Raising a lower bound one Pauli string at a time: 12 electrons in 10 orbitals of the acetaldehyde enolate

The acetaldehyde enolate (C₂H₃O⁻, SMILES C=C[O-], with its heavy atoms numbered from the left). It lies in the xy plane. Bond lengths in Å: C1–C2 1.35; C2–O 1.26; C1–H4, C1–H5 1.08. We keep 12 electrons in 10 localized RHF/6-31G* orbitals, and freeze the other 12. Filled in the mean field: 1 = σ(C1–C2), 2 = σ(C1–H4), 3 = σ(C1–H5), 4 = πz(C2–O), 5 = p(O), 6 = πz(C1–C2). Empty: 7 = πz*(C1–C2–O), 8 = σ*(C1–H4), 9 = σ*(C1–H5), 10 = σ*(C1–C2).

We keep only the states in which each of the orbital pairs (1, 10), (2, 8), (3, 9) and (6, 7) holds one up and one down electron. Orbitals 4 and 5 stay full. Each electron is then a qubit, which is 0 in the first orbital of its pair and 1 in the second. Qubits 1, 2, 3 and 4 are the pairs' up electrons, and 5, 6, 7 and 8 their down electrons. Leaving out states can only raise the energy, so a lower bound for these qubits is not one for the whole active space. In Pauli strings, with rounded coefficients in millihartree and without its constant or any very small terms, H is defined as the average of this sum and its image under the exchange of qubits 1 ↔ 5, 2 ↔ 6, 3 ↔ 7 and 4 ↔ 8:
−109 X1 − 1247 Z1 − 2 X2 − 891 Z2 − 7 X3 − 891 Z3 − 80 X4 − 419 Z4 + 48 X1X2 − 5 X1Z2 − 2 Y1Y2 + 49 X1X3 − 4 X1Z3 − 2 Y1Y3 + 118 X1X4 + 58 X1Z4 − 20 Y1Y4 + 6 Z1X4 − 11 Z1Z4 + 143 X1X5 + 17 Z1Z5 + 71 X1X6 − 13 X1Z6 − 4 Z1X6 + 71 X1X7 − 12 X1Z7 − 4 Z1X7 + 181 X1X8 + 84 X1Z8 − 5 Z1X8 + 13 Z1Z8 + 55 X2X3 − 7 X2Z3 − 8 Z2X3 + 3 Z2Z3 + 36 X2X4 + 13 X2Z4 − 7 Z2X4 − 2 Z2Z4 + 155 X2X6 − 7 X2Z6 + 13 Z2Z6 + 80 X2X7 − 12 X2Z7 − 13 Z2X7 + 63 X2X8 + 19 X2Z8 − 3 Z2X8 + 36 X3X4 + 14 X3Z4 − 6 Z3X4 − 2 Z3Z4 + 155 X3X7 − 3 X3Z7 + 13 Z3Z7 + 63 X3X8 + 21 X3Z8 + 101 X4X8 + 95 X4Z8 + 33 Z4Z8

E₀ is the lowest eigenvalue of this H. Its energy is linear in the moments, the expectation values of Pauli strings. As H is real, we can take the state to be real, so that strings with an odd number of Y's have moment zero. We also average the state over the exchange, so that a string and its image have the same moment. Minimizing ⟨H⟩ over all values of the moments that meet a chosen set of necessary conditions is a semidefinite program, and gives a lower bound (the moment or sum-of-squares hierarchy, or bootstrap).

The conditions that we impose are:
- Box bounds: every moment is within ±1.
- The square O†O has ⟨O†O⟩ ≥ 0 for every real combination O of the operators in a chosen basis, so that their moment matrix ⟨A†B⟩ is positive semidefinite. The basis can hold 1 and any string on one or two qubits, times i if it has an odd number of Y's. Products follow from X² = Y² = Z² = 1, XY = iZ, YZ = iX and ZX = iY. A moment enters the program when it first appears in H or in a condition, so a larger basis can bring new unknowns. So we test a candidate on the known part of its matrix, leaving out the operators whose products with it are new moments.

This H is small enough to diagonalize, so we do that first. To make a trial state, we take the main kets of the exact lowest state, and optimize and round their amplitudes. This trial state, which we don't normalize, gives an upper bound. Its kets give the qubits in order, with Z = 1 on 0 and Z = −1 on 1.
ψ = 200|00000000⟩ − 23|00010001⟩ − 17|01000100⟩ − 17|00100010⟩ − 11|10001000⟩ − 9|00011000⟩ − 9|10000001⟩ − 6|00010000⟩ − 6|00000001⟩ − 5|10010000⟩ − 5|00001001⟩ − 4|00100100⟩ − 4|00010100⟩ − 4|01000010⟩ − 4|00010010⟩ − 4|01000001⟩ − 4|00100001⟩ − 3|01001000⟩ − 3|00101000⟩ − 3|10000100⟩ − 3|10000010⟩ + 2|01100110⟩ − 2|10010001⟩ − 2|00011001⟩ + 2|10011001⟩ + 2|01010101⟩ + 2|00110011⟩ − |10100000⟩ − |01100000⟩ + |11001100⟩ + |10101010⟩ − |00000110⟩
Its energy is U ≈ −3434.475, and its correlation energy, counted from its first ket, is 63. By the gap we mean U minus the lower bound, and by a gain or loss a rise or fall of the lower bound. We also use E₀ to judge our progress and decide when to stop.

We start with these operators in the basis:
Basis: 1, X1, Z1, X2, Z2, X3, Z3, X4, Z4, X5, Z5, X6, Z6, X7, Z7, X8, Z8
The bound is then −4148.

At each step we look for single operators or small groups that would rule out the current minimizer, and shortlist them, mainly by cheap estimates that use ψ. We try each candidate by solving again, and keep the one that raises the bound most per operator. Those that we show or work through are picked afterwards: the winner, and a sample that favours large gains and violations. Choices are made before rounding, and ties or very near ties are broken arbitrarily. Gains, losses and computed bounds follow from the rounded gaps, so a very small gain or loss shows as zero. Moments, matrix entries, weights and other diagnostics are each rounded from unrounded values, so they can disagree in the last digits, or show as zero when small. Numbers are computed in floating point unless they are called proved. Proved bounds are rounded outwards, and the windows between them come from the printed numbers, as do percentages. By the minimizer we mean the optimal moments, taken near their analytic centre if they aren't unique.

The dual solution is a certificate: it writes ⟨H⟩ as the bound plus nonnegative terms, such as weighted squares. A term's slack is its value in ψ, so the slacks add up to the gap and show where the bound, or ψ, falls short. In a tight certificate, an operator's square can therefore have a large weight only if the operator nearly annihilates ψ. A certificate's split into squares isn't unique, so squares that we quote in different places can come from different splits. If a square averages to −v at the minimizer, forcing it up to zero should raise the bound by about kv²/2, where k is its stiffness. A new operator often gains more than that, since it allows other squares too. One extra solve gives the stiffness of every square: 1/k = gᵀ(∇²Φ)⁻¹g, where g is the gradient of that average with respect to the independent moments, and Φ = −μ Σ log det is the interior-point solver's barrier, summed over the blocks and scalar inequalities, at the central path's point with μ = gap/200. These estimates can be a poor guide, so we leave them out of a step's table, or its set of worked examples, if that has an estimate far above the gap.

Step 1. The gap is 714. We try 34 candidates, and show 9.
Terms with most slack, taking at most one from each block: the square of X1 + X5 + 0.74 X2 + 0.74 X6 + … with weight 52 has 198.
(a) The minimizer has ⟨Y1Y2⟩ = 1 (0.01 in ψ; coefficient −2 in ⟨H⟩, counting every term with this moment), ⟨X1X2⟩ = 1.00 (0.01 in ψ; coefficient 48 in ⟨H⟩) and ⟨Z1Z2⟩ = 1.00. For O = Z5 − Z6 + iX5Y6,
⟨O†O⟩ = 3 − 2⟨Z1Z2⟩ − 2⟨Y1Y2⟩ − 2⟨X1X2⟩ = 3.00 − 2.00 − 2.00 − 2.00 = −3.00, against 1.0 in ψ.
Adding iX5Y6 would give the enlarged matrix the lowest eigenvalue −1.0, whose eigenvector's square has stiffness 19, which suggests a gain of 10. It gains 60.
(b) The minimizer has ⟨Z1⟩ = 1.00. For O = X1 + 0.7 iY1 − 0.7 X2,
⟨O†O⟩ = 1.98 − 1.4⟨Z1⟩ − 1.4⟨X1X2⟩ = 1.98 − 1.40 − 1.40 = −0.82, against 0.59 in ψ.
Adding iY1 would give eigenvalue −0.56 and stiffness 660, so we expect 103. It gains 240.
Gains from other candidates: iY1 and iY4 → 388; iY4 → 171; iY5 → 240; iZ1Y2 → 197; Z3X7 → 148; iY5X6 → 61; iZ5Y6 → 197.
We keep iY1. To see why iY1 and X1 go together, note that iY1|00000000⟩ = −X1|00000000⟩. So this ket of ψ is annihilated by iY1 + X1. Its square averages to 0.025 in ψ, against 1.0 for iY1 alone. The new certificate has iY1 in the square of X1 + 0.99 iY1 + 0.14 X8 + 0.12 X5 + …, with weight 588.

Step 2. The gap is 474. We try 30 candidates, and show 8.
Terms with most slack: the square of X6 + X7 + 0.99 X2 + 0.99 X3 + … with weight 50 has 161.
(a) The minimizer has ⟨Y1Y3⟩ = 1 (0.01 in ψ; coefficient −2 in ⟨H⟩), ⟨Z1⟩ = 0.98, ⟨Z3⟩ = 1.00 and ⟨X1X3⟩ = 0.12. For O = iY1 − iY3 − 0.7 X3 + 0.6 X1,
⟨O†O⟩ = 2.85 − 2⟨Y1Y3⟩ − 1.2⟨Z1⟩ − 1.4⟨Z3⟩ − 0.84⟨X1X3⟩ = 2.85 − 2.00 − 1.18 − 1.40 − 0.10 = −1.83, against 0.26 in ψ.
Adding iY3 would give eigenvalue −0.83 and stiffness 26, so we expect 9. It gains 194.
(b) The minimizer has ⟨X4X8⟩ = −0.95 (−0.22 in ψ; coefficient 101 in ⟨H⟩) and ⟨Z2Z8⟩ = 0.99. For O = Z4 − 0.7 Z6 + 0.7 iY4X8,
⟨O†O⟩ = 1.98 − 1.4⟨Z2Z8⟩ + 1.4⟨X4X8⟩ = 1.98 − 1.39 − 1.33 = −0.74, against 0.34 in ψ.
Adding iY4X8 would bring in the new moments ⟨Y4Y8⟩ and ⟨Y1Y4X8⟩, and give eigenvalue −0.56 and stiffness 1200, so we expect 188. It gains 81.
Gains from other candidates: iY2 → 194; iY4 → 148; iX2Y6 → 144; iY2X6 → 144; iX3Y7 → 144; X3Z7 → 144.
We keep iY3. Note that iY3|00000000⟩ = −X3|00000000⟩. So this ket of ψ is annihilated by iY3 + X3. Its square averages to 0.033 in ψ, against 1.0 for iY3 alone. The new certificate has iY3 in the square of X3 + 0.98 iY3 + 0.18 X7 + 0.08 X6 + …, with weight 428.

Step 3. The gap is 280.4. We try 30 candidates, and show 10.
Terms with most slack: the square of X6 + 0.99 X2 + 0.25 X8 + 0.23 X4 + … with weight 81 has 134.
(a) The minimizer has ⟨Y1Y2⟩ = 1 (0.01 in ψ; coefficient −2 in ⟨H⟩), ⟨Z1⟩ = 0.99, ⟨Z2⟩ = 1.00 and ⟨X1X2⟩ = 0.10. For O = iY1 − iY2 + 0.6 X1 − 0.6 X2,
⟨O†O⟩ = 2.72 − 2⟨Y1Y2⟩ − 1.2⟨Z1⟩ − 1.2⟨Z2⟩ − 0.72⟨X1X2⟩ = 2.72 − 2.00 − 1.19 − 1.20 − 0.07 = −1.74, against 0.34 in ψ.
Adding iY2 would bring in the new moment ⟨Y2Y3⟩. It gains 170.1.
(b) The minimizer has ⟨X2X6⟩ = −1.00 (−0.17 in ψ; coefficient 155 in ⟨H⟩). For O = Z2 + 0.7 iY2X6 − 0.7,
⟨O†O⟩ = 1.98 + 1.4⟨X2X6⟩ − 1.4⟨Z2⟩ = 1.98 − 1.40 − 1.40 = −0.82, against 0.37 in ψ.
Adding iY2X6 would bring in the new moments ⟨Y2Y6⟩, ⟨Y1Y2X6⟩ and ⟨Y2Y3X6⟩. It gains 139.9.
Gains from other candidates: iY4 → 127.6; iY5 and iY8 → 127.6; iZ1Y2 → 135.5; iZ1Y4 → 107.5; iZ1Y5 and iZ1Y8 → 102.1; X2X6 → 140.7; X4Z8 → 80.9; iZ5Y8 → 106.4.
We keep iY2. Note that iY2|00000000⟩ = −X2|00000000⟩. So this ket of ψ is annihilated by iY2 + X2. Its square averages to 0.033 in ψ, against 1.0 for iY2 alone. The new certificate has iY2 in the square of X2 + 0.98 iY2 + 0.18 X6 + 0.07 Z2 + …, with weight 424.

Step 4. The gap is 110.3. We try 30 candidates, and show 7.
(a) The minimizer has ⟨Y1Y4⟩ = 1 (0.06 in ψ; coefficient −20 in ⟨H⟩), ⟨X1X4⟩ = 0.06 and ⟨Z1Z4⟩ = 0.98. For O = iZ1Y4 − 0.7 X1 + 0.7 X4,
⟨O†O⟩ = 1.98 − 1.4⟨Y1Y4⟩ − 1.4⟨Z1Z4⟩ − 0.98⟨X1X4⟩ = 1.98 − 1.40 − 1.37 − 0.06 = −0.85, against 0.58 in ψ.
Adding iZ1Y4 would bring in the new moments ⟨Z1Y2Y4⟩ and ⟨Z1Y3Y4⟩. It gains 84.7.
(b) The minimizer has ⟨Z1⟩ = 0.99 and ⟨Z4⟩ = 0.99. For O = iY1 − iY4 + 0.6 X1 − 0.6 X4,
⟨O†O⟩ = 2.72 − 2⟨Y1Y4⟩ − 1.2⟨Z1⟩ − 1.2⟨Z4⟩ − 0.72⟨X1X4⟩ = 2.72 − 2.00 − 1.19 − 1.19 − 0.04 = −1.70, against 0.27 in ψ.
Adding iY4 would bring in the new moments ⟨Y2Y4⟩ and ⟨Y3Y4⟩. It gains 101.0.
Gains from other candidates: iY5, iY8 and Z5X8 → 102.0; iY8 → 82.3; iY1Z3 and iZ3Y4 → 80.2; X4X8 → 69.9; X4Z8 → 76.3.
We keep iY4. Note that iY4|00000000⟩ = −X4|00000000⟩. So this ket of ψ is annihilated by iY4 + X4. Its square averages to 0.069 in ψ, against 1.0 for iY4 alone. The new certificate has iY4 in the square of X4 + 0.96 iY4 − 0.07 iY1 − 0.34 + …, with weight 151, and its cross terms with iY4 supply all of the coefficient −20 of ⟨Y1Y4⟩ in ⟨H⟩.

Step 5. The gap is 9.32. We try 30 candidates, and show 12.
Terms with most slack: the square of X4 + 0.94 iY4 + 0.46 Z4 − 0.8 + … with weight 86 has 3.9.
(a) The minimizer has ⟨Z4Z8⟩ = 0.78 (0.98 in ψ), ⟨X4X8⟩ = −0.30 (−0.22 in ψ; coefficient 101 in ⟨H⟩) and ⟨Z4⟩ = 0.943. For O = Z4 + Z8 − 0.5 X4X8 − 1.9,
⟨O†O⟩ = 5.86 + 2⟨Z4Z8⟩ − 7.6⟨Z4⟩ + 1.9⟨X4X8⟩ = 5.86 + 1.56 − 7.17 − 0.57 = −0.32, against 0.074 in ψ.
Adding X4X8 would bring in 6 new moments, and give eigenvalue −0.055 and stiffness 2900, so we expect 4.4. It gains 3.96.
(b) The minimizer has ⟨Z1Z4⟩ = 0.985 (0.956 in ψ). For O = X8 + iZ5Y8 + 0.3 X4,
⟨O†O⟩ = 2.09 − 2⟨Z1Z4⟩ + 0.6⟨X4X8⟩ = 2.090 − 1.970 − 0.180 = −0.060, against 0.046 in ψ.
Adding iZ5Y8 would bring in 4 new moments, and give eigenvalue −0.038 and stiffness 5300, so we expect 3.8. It gains 0.95.
Gains from other candidates: X1Z4 and iY1Z4 → 1.22; iY1Z4 → 1.22; Z1Z8 → 1.29; X2X6 → 0.81; Z2Z6 → 0.48; iY4Z5 → 0.92; Z4Z5 → 1.29; X4Z8 → 3.92; Z4Z8 → 2.57; Z5Z8 → 0.63.
We keep X4X8. The new certificate has X4X8 in the square of iY4 + 0.95 X4 − 0.35 X4X8 − 1.57 + …, with weight 28, and its cross terms with X4X8 supply 31 of the coefficient 101 of ⟨X4X8⟩ in ⟨H⟩.

Step 6. The gap is 5.36. We try 29 candidates, and show 7.
Terms with most slack: the square of X1 + 0.96 iY1 + 0.53 X2 + 0.52 X3 + … with weight 296 has 1.4.
The minimizer has ⟨Z3Z7⟩ = 0.927 (1.00 in ψ), ⟨Z3⟩ = 0.982 and ⟨X3X7⟩ = −0.18. For O = X3 + 0.5 iY3 − 0.5 X3Z7 + 0.2 X7,
⟨O†O⟩ = 1.54 − 2⟨Z3⟩ + 0.4⟨X3X7⟩ + 0.5⟨Z3Z7⟩ = 1.540 − 1.964 − 0.072 + 0.464 = −0.032, against 0.0038 in ψ.
Adding X3Z7 would bring in 13 new moments, and give eigenvalue −0.021 and stiffness 14000, so we expect 3.1. It gains 0.81.
Gains from other candidates: Z2Z3 → 0.05; X2Z6 → 0.80; Z2Z6 → 0.47; Z3Z7 → 0.47; X4Z5 → 0.63; Z5Z8 → 0.08.
We keep X3Z7. Note that X3Z7|00000000⟩ = X3|00000000⟩. So this ket of ψ is annihilated by X3Z7 − X3. Its square averages to 0.033 in ψ, against 1.0 for X3Z7 alone. The new certificate has X3Z7 in the square of X3 + 0.53 iY3 − 0.46 X3Z7 + 0.17 X7 + …, with weight 29.

Step 7. The gap is 4.55. We try 29 candidates, and show 9.
The off-diagonal moments that lower the minimizer's energy most, relative to ψ, are ⟨X1X8⟩ = −0.098 (−0.078 in ψ; coefficient 181 in ⟨H⟩), ⟨X2X6⟩ = −0.178 (−0.167 in ψ; coefficient 155 in ⟨H⟩) and ⟨X1⟩ = 0.015 (0.006 in ψ; coefficient −109 in ⟨H⟩).
add | lowest eigenvector of the enlarged matrix | eigenvalue −v | eigenvector's square in ψ | k | kv²/2 | gain
iY5 | 0.5 X5 + 0.5 X3Z7 + 0.5 iY5 − 0.5 X3 + … | −0.015 | 0.0028 | 100 | 0.01 | 0.01
X1Z5 | 0.8 X1 + 0.4 iY1 − 0.4 X1Z5 + 0.09 X5 + … | −0.0086 | 0.0044 | 46000 | 1.7 | 0.56
Z1Z6 | 0.5 Z1 + 0.5 Z6 − 0.5 Z1Z6 − 0.5 | −0.033 | 0.0010 | 130 | 0.07 | 0.03
X1Z8, iY1Z8 | 0.5 X1 − 0.5 X1Z8 + 0.5 iY1 − 0.5 iY1Z8 + … | −0.027 | 0.0074 | 1800 | 0.66 | 0.58
X2X6 | 0.4 Z2 + 0.4 Z6 − 0.1 X2X6 − 0.8 + … | −0.020 | 0.0020 | 13000 | 2.6 | 0.73
X2Z6 | 0.8 X2 + 0.4 iY2 − 0.4 X2Z6 + 0.1 X6 + … | −0.021 | 0.0019 | 13000 | 2.9 | 0.74
Z2Z6 | 0.5 Z2 + 0.5 Z6 − 0.5 Z2Z6 − 0.5 | −0.036 | 0.029 | 3200 | 2.1 | 0.42
X4Z5 | 0.8 X4 + 0.5 iY4 − 0.3 X4Z5 + 0.1 + … | −0.0082 | 0.0049 | 56000 | 1.9 | 0.64
Z7X8 | 0.6 X3 − 0.5 X3Z7 − 0.5 X8 + 0.5 Z7X8 + … | −0.038 | 0.0080 | 33 | 0.02 | 0.02
We keep X2Z6.

Step 8. The gap is 3.81. We try 29 candidates, and show 8.
Terms with most slack: the square of X1 + 0.96 iY1 + 0.5 X3 + 0.49 X2 + … with weight 341 has 1.3.
add | eigenvector | −v | in ψ | k | kv²/2 | gain
X1X4, iY1X4 | 0.7 Z4 − 0.5 Z1 + 0.4 iY1X4 + 0.4 X1X4 + … | −0.0062 | 0.0060 | 28000 | 0.54 | 0.49
X1Z5 | 0.8 X1 + 0.4 iY1 − 0.4 X1Z5 + 0.09 X5 + … | −0.0086 | 0.0044 | 48000 | 1.8 | 0.56
iY1Z5 | 0.7 iY1 + 0.4 X1 − 0.3 iY1Z5 + 0.2 X2 + … | −0.0037 | 0.010 | 38000 | 0.26 | 0.25
Z1Z5 | 0.5 Z1 + 0.5 Z5 − 0.5 Z1Z5 − 0.5 + … | −0.030 | 0.012 | 8400 | 3.8 | 0.66
Z2X8, Z3X8, Z7X8 | 0.6 X4 + 0.5 Z2X8 + 0.5 iY4 − 0.3 Z7X8 + … | −0.11 | 0.023 | 3.0 | 0.02 | 0.04
Z3X8 | 0.6 X8 − 0.5 Z3X8 + 0.5 X4 + 0.4 iY4 + … | −0.048 | 0.011 | 16 | 0.02 | 0.02
iX4Y8 | 0.6 X4X8 + 0.5 iX4Y8 + 0.3 Z2 + 0.3 Z6 + … | −0.13 | 0.033 | 1.9 | 0.02 | 0.09
iY4X8 | 0.6 X4X8 + 0.5 iY4X8 + 0.3 Z6 + 0.3 Z2 + … | −0.13 | 0.033 | 1.9 | 0.02 | 0.13
We keep Z1Z5. The new certificate has Z1Z5 in the square of Z5 + 0.99 Z1 − 0.99 Z1Z5 − 0.99 + …, with weight 6.1.

Step 9. The gap is 3.15. We try 29 candidates, and show 9.
Off the diagonal, the energy is lowered most by ⟨X1X8⟩ = −0.095 (−0.078 in ψ; coefficient 181 in ⟨H⟩), ⟨X1⟩ = 0.015 (0.006 in ψ; coefficient −109 in ⟨H⟩), ⟨X1X4⟩ = −0.038 (−0.032 in ψ; coefficient 118 in ⟨H⟩) and ⟨X4Z8⟩ = −0.073 (−0.066 in ψ; coefficient 95 in ⟨H⟩).
add | eigenvector | −v | in ψ | k | kv²/2 | gain
X1X8 | 0.4 Z1 + 0.4 Z8 − 0.07 X1X8 − 0.7 + … | −0.0052 | 0.0056 | 62000 | 0.84 | 0.31
Z2Z3 | 0.5 Z2 + 0.5 Z3 − 0.5 Z2Z3 − 0.5 + … | −0.029 | 0.0005 | 310 | 0.13 | 0.05
Z2Z8 | 0.6 Z2 − 0.6 Z2Z8 + 0.3 Z8 − 0.4 + … | −0.043 | 0.0094 | 23 | 0.02 | 0.01
X3Z6, iY3Z6 | 0.5 X3 − 0.5 X3Z6 + 0.5 iY3 − 0.5 iY3Z6 + … | −0.026 | 0.0025 | 310 | 0.10 | 0.08
X4X5 | 0.5 Z5 + 0.4 Z4 − 0.07 X4X5 − 0.7 + … | −0.0051 | 0.0056 | 62000 | 0.81 | 0.29
X4Z5 | 0.8 X4 + 0.4 iY4 − 0.3 X4Z5 + 0.1 Z1 + … | −0.0058 | 0.0053 | 26000 | 0.44 | 0.37
iX4Y8 | 0.6 X4X8 + 0.5 iX4Y8 − 0.3 Z7 − 0.3 Z3 + … | −0.14 | 0.031 | 1.9 | 0.02 | 0.09
iY4X8 | 0.6 X4X8 + 0.5 iY4X8 − 0.3 Z3 − 0.3 Z7 + … | −0.14 | 0.031 | 1.9 | 0.02 | 0.13
Z7X8 | 0.5 X8 − 0.5 Z7X8 − 0.4 X3 + 0.4 X4 + … | −0.058 | 0.010 | 17 | 0.03 | 0.02
We keep X4Z5.

Step 10. The gap is 2.779. We try 29 candidates, and show 10.
(a) The minimizer has ⟨Z1X3X8⟩ = −0.139 (−0.04 in ψ; coefficient 0 in ⟨H⟩), ⟨Z1⟩ = 0.986, ⟨Z3⟩ = 0.983 and ⟨X3X8⟩ = −0.044. For O = X3 + Z1X8 + 0.9 iY3 − 0.9 X8,
⟨O†O⟩ = 3.62 + 2⟨Z1X3X8⟩ − 1.8⟨Z3⟩ − 1.8⟨X3X8⟩ − 1.8⟨Z1⟩ = 3.620 − 0.278 − 1.769 + 0.079 − 1.775 = −0.123, against 0.063 in ψ.
Adding Z1X8 would bring in the new moments ⟨Z1X2Z6X8⟩ and ⟨Z1X3Z7X8⟩, and give eigenvalue −0.068 and stiffness 320, so we expect 0.74. It gains 0.284.
(b) The minimizer has ⟨Z2X4X8⟩ = −0.325 (−0.22 in ψ; coefficient 0 in ⟨H⟩) and ⟨Z4⟩ = 0.963. For O = X4X8 + 0.9 iY4X8 + 0.3 Z2,
⟨O†O⟩ = 1.9 − 1.8⟨Z4⟩ + 0.6⟨Z2X4X8⟩ = 1.900 − 1.733 − 0.195 = −0.028, against 0.033 in ψ.
Adding iY4X8 would bring in 5 new moments, and give eigenvalue −0.12 and stiffness 2.0, so we expect 0.014. It gains 0.052.
Gains from other candidates: iZ1Y7 → 0.069; X1Z8 and iY1Z8 → 0.046; X2Z5 → 0.039; iY2Z6 → 0.073; Z2Z7 → 0.056; iY3Z7 → 0.074; Z3X7 → 0.088; iX4Y8 → 0.046.
We keep Z1X8. The new certificate has Z1X8 in the square of X1 + iY1 + 0.11 X5 + 0.09 Z1X8 + …, with weight 584, and its cross terms with Z1X8 supply 109 of the coefficient 181 of ⟨X1X8⟩ in ⟨H⟩.

Step 11. The gap is 2.495. We try 29 candidates, and show 8.
Terms with most slack: the square of X1 + 0.95 iY1 + 0.62 X3 + 0.61 X2 + … with weight 282 has 1.1.
add | eigenvector | −v | in ψ | k | kv²/2 | gain
X1Z5 | 0.7 X1 + 0.5 iY1 − 0.3 X1Z5 − 0.2 X4 + … | −0.0020 | 0.0018 | 83000 | 0.17 | 0.115
Z2X3, iZ2Y3 | 0.5 Z2X3 + 0.5 iZ2Y3 − 0.5 X3 − 0.5 iY3 + … | −0.030 | 0.0009 | 300 | 0.14 | 0.076
X2X7, iX2Y7 | 0.5 X2X7 + 0.5 Z3 + 0.4 iX2Y7 − 0.5 + … | −0.021 | 0.012 | 87 | 0.019 | 0.018
Z2X8 | 0.6 Z2X8 + 0.5 X4 + 0.5 iY4 − 0.3 X8 + … | −0.064 | 0.014 | 8.4 | 0.017 | 0.021
iX4Y8 | 0.6 X4X8 + 0.5 iX4Y8 − 0.3 Z7 − 0.3 Z3 + … | −0.10 | 0.029 | 1.6 | 0.008 | 0.027
iY4X8 | 0.6 X4X8 + 0.5 iY4X8 − 0.3 Z3 − 0.3 Z7 + … | −0.10 | 0.028 | 1.6 | 0.008 | 0.024
Z6Z7 | 0.5 Z6 + 0.5 Z7 − 0.5 Z6Z7 − 0.5 + … | −0.029 | 0.0005 | 300 | 0.13 | 0.052
Z6X8 | 0.5 Z6X8 + 0.5 X4 + 0.4 iY4 + 0.3 X2 + … | −0.075 | 0.014 | 9.3 | 0.026 | 0.022
We keep X1Z5. The new certificate has X1Z5 in the square of X1 + 0.87 iY1 − 0.42 iY4 − 0.15 X1Z5 + …, with weight 57.

Step 12. The gap is 2.380. We try 29 candidates, and show 10.
(a) The minimizer has ⟨Z2X4X8⟩ = −0.333 (−0.22 in ψ; coefficient 0 in ⟨H⟩) and ⟨Z4⟩ = 0.963. For O = X4X8 + 0.9 iY4X8 + 0.3 Z2,
⟨O†O⟩ = 1.9 − 1.8⟨Z4⟩ + 0.6⟨Z2X4X8⟩ = 1.900 − 1.733 − 0.200 = −0.033, against 0.033 in ψ.
Adding iY4X8 would bring in 5 new moments, and give eigenvalue −0.11 and stiffness 1.8, so we expect 0.011. It gains 0.029.
(b) The minimizer has ⟨Z2X3X6⟩ = −0.080 (−0.04 in ψ; coefficient 0 in ⟨H⟩), ⟨Z2⟩ = 0.983, ⟨Z3⟩ = 0.983 and ⟨X2X7⟩ = −0.036. For O = X3 + iY3 + Z2X6 − 0.9 X6,
⟨O†O⟩ = 3.81 − 2⟨Z3⟩ + 2⟨Z2X3X6⟩ − 1.8⟨X2X7⟩ − 1.8⟨Z2⟩ = 3.810 − 1.966 − 0.160 + 0.065 − 1.769 = −0.020, against 0.063 in ψ.
Adding Z2X6 would bring in the new moments ⟨Y2Y6⟩, ⟨X1Z2Z5X6⟩ and ⟨X2Z3Z6X7⟩, and give eigenvalue −0.035 and stiffness 260, so we expect 0.16. It gains 0.085.
Gains from other candidates: X2Z3 and X2Z7 → 0.063; iY2Z3 → 0.064; iX2Y6 → 0.056; iY2Z7 → 0.050; Z2Z7 → 0.051; Z3X7 → 0.084; iX4Y8 → 0.034; Z6Z7 → 0.056.
We keep Z2X6.

Step 13. The gap is 2.295. We try 30 candidates, and show 10.
Off the diagonal, the energy is lowered most by ⟨X1X8⟩ = −0.089 (−0.078 in ψ; coefficient 181 in ⟨H⟩), ⟨X1X4⟩ = −0.040 (−0.032 in ψ; coefficient 118 in ⟨H⟩), ⟨X1⟩ = 0.014 (0.006 in ψ; coefficient −109 in ⟨H⟩) and ⟨X4Z8⟩ = −0.072 (−0.066 in ψ; coefficient 95 in ⟨H⟩).
add | eigenvector | −v | in ψ | k | kv²/2 | gain
X2Z3 | 0.8 X2 + 0.4 iY2 − 0.3 X2Z3 − 0.2 iY3 + … | −0.0067 | 0.0037 | 3200 | 0.072 | 0.068
Z2Z3 | 0.5 Z3 − 0.5 Z2Z3 + 0.5 Z2 − 0.5 + … | −0.029 | 0.0005 | 320 | 0.13 | 0.059
iY2X6 | 0.4 Z2 + 0.4 Z6 + 0.1 iY2X6 − 0.5 + … | −0.015 | 0.013 | 310 | 0.035 | 0.059
Z2Z7 | 0.5 Z7 − 0.5 Z2Z7 + 0.5 Z2 − 0.5 + … | −0.027 | 0.0019 | 310 | 0.11 | 0.057
Z2X8 | 0.6 X4 + 0.5 Z2X8 + 0.5 iY4 − 0.3 X8 + … | −0.049 | 0.014 | 7.5 | 0.009 | 0.012
Z3X4, X4Z7 | 0.6 X3 + 0.5 Z3X4 − 0.5 X4Z7 − 0.3 X3Z7 + … | −0.012 | 0.0039 | 460 | 0.033 | 0.027
Z3X7 | 0.5 Z3X7 − 0.5 X7 + 0.4 iY2 + 0.4 iY4 + … | −0.037 | 0.0031 | 230 | 0.16 | 0.078
Z4Z6 | 0.6 Z6 − 0.6 Z4Z6 + 0.3 Z4 − 0.4 + … | −0.039 | 0.0068 | 29 | 0.022 | 0.020
iX4Y8 | 0.6 X4X8 + 0.5 iX4Y8 − 0.3 Z7 − 0.3 Z3 + … | −0.091 | 0.022 | 2.5 | 0.010 | 0.043
iY4X8 | 0.6 X4X8 + 0.5 iY4X8 − 0.3 Z3 + 0.3 Z6 + … | −0.090 | 0.022 | 2.5 | 0.010 | 0.039
We keep Z3X7.

Step 14. The gap is 2.217. We try 54 candidates, and show 10.
add | eigenvector | −v | in ψ | k | kv²/2 | gain
iY5, Z3X5 | 0.8 iY5 + 0.5 Z3X5 + 0.3 X5 + 0.1 X7 + … | −0.0052 | 0.012 | 130 | 0.002 | 0.024
Z1X5 | 0.5 Z1X5 − 0.5 X5 + 0.4 iY2 + 0.4 iY3 + … | −0.033 | 0.0050 | 38 | 0.021 | 0.051
X1X8 | 0.5 X4Z5 − 0.4 Z8 + 0.1 X1X8 + 0.5 + … | −0.0020 | 0.0054 | 470 | 0.001 | 0.005
X2Z7 | 0.8 X2 − 0.3 X2Z7 + 0.3 iY2 − 0.3 X2Z6 + … | −0.0067 | 0.0029 | 3000 | 0.067 | 0.055
Z3Z6 | 0.5 Z6 − 0.5 Z3Z6 + 0.5 Z3 − 0.5 + … | −0.027 | 0.0019 | 310 | 0.11 | 0.062
Z2Z7 | 0.5 Z2 + 0.5 Z7 − 0.5 Z2Z7 − 0.5 + … | −0.027 | 0.0019 | 310 | 0.11 | 0.062
iX4Y8 | 0.6 X4X8 + 0.5 iX4Y8 + 0.2 Z6 + 0.2 Z2 + … | −0.080 | 0.018 | 3.9 | 0.012 | 0.050
Z5X7 | 0.6 Z5X7 + 0.5 X1 − 0.5 X1Z5 − 0.4 Z3X7 + … | −0.045 | 0.011 | 5.0 | 0.005 | 0.005
Z6Z7 | 0.5 Z6 − 0.5 Z6Z7 + 0.5 Z7 − 0.5 + … | −0.028 | 0.0005 | 310 | 0.12 | 0.061
Z6X8 | 0.6 X4 + 0.5 Z6X8 + 0.5 iY4 − 0.3 X8 + … | −0.045 | 0.013 | 8.4 | 0.009 | 0.012
We keep Z3Z6. The new certificate has Z3Z6 in the square of iY3 − 0.97 iY2 − 0.69 X2 − 0.55 Z3Z6 + …, with weight 2.3, and its cross terms with Z3Z6 supply −2.5 of the coefficient −13 of ⟨Z2X7⟩ in ⟨H⟩.

With 14 operators added, the bound is −3436.630 and the gap is 2.155. We stop here to keep the program small.

A cheaper search takes the candidate with the highest score per operator at each step, without trying the others. Let −v be the lowest eigenvalue that the candidate's block would have at the minimizer, and s the average in ψ of that eigenvector's square. From the same start, each score picks up to 13 operators, and stops sooner if it finds no candidate that fits. These are its picks, and the gap after each:
By the violation v: iX1Y2 → 654; iZ1Y4 → 498; iY1Z3 → 363; iY2X6 → 229.3; iX3Y7 → 133.4; iX3Y6 → 106.7; iY3X7 → 105.1; iY3X6 → 84.9; iX1Y3 → 73.7; iX2Y6 → 69.7; iY6Z8 → 68.5; iZ6Y8 → 61.0; Z4Z8 → 59.6.
By the relative violation v/(v + s): iY2 → 502; X2Z6 → 501; iY1 → 279.5; Z1Z2 → 279.5; iY4 → 151.9; Z2Z4 → 151.9; iY3 → 8.50; Z1Z7 → 8.44; Z2X6 → 8.34; X3Z7 → 7.62; Z6Z7 → 7.54; Z3X7 → 7.44; Z4Z6 → 7.44.
By their product v²/(v + s): iX1Y2 → 654; iX1Y3 and iY1X3 → 630; iZ1Y4 → 480; iY1X2 → 453; iX2Y6 → 327; iX3Y7 → 240.2; iX3Y6 → 190.8; iY1Z4 → 139.8; iY1X4 → 124.0; iY3X7 → 119.6; iY2X6 → 116.6; Z4Z8 → 114.6.
The search above left 2.217 after 13 operators.

The sum-of-squares certificate for the conditions that we chose, rounded to rational numbers and verified in exact arithmetic, proves E₀ ≥ −3436.630. These are some of its main squares:
weight | operator | slack
622 | X1 + 0.98 iY1 + 0.11 X5 + 0.08 X4 + … | 0.70
446 | X3 + 0.98 iY3 + 0.1 Z3X7 + 0.07 X7 + … | 0.31
443 | X2 + 0.98 iY2 + 0.11 Z2X6 + 0.06 X6 + … | 0.32
175 | X4 + 0.91 iY4 + 0.21 X8 − 0.27 + … | 0.37
10 | Z4 + 0.95 Z8 − 0.45 X4X8 − 1.53 + … | 0.33
2.3 | iY3 + 0.91 X3Z7 + 0.53 Z3X7 − 0.53 X7 + … | 0.02

With the trial state, we have proved −3436.630 ≤ E₀ ≤ −3434.474, a window of 2.156, or 3.4% of ψ's correlation energy. Our earlier diagonalization gave E₀ ≈ −3435.750, so the lower bound is off by 0.880 and the upper by 1.276.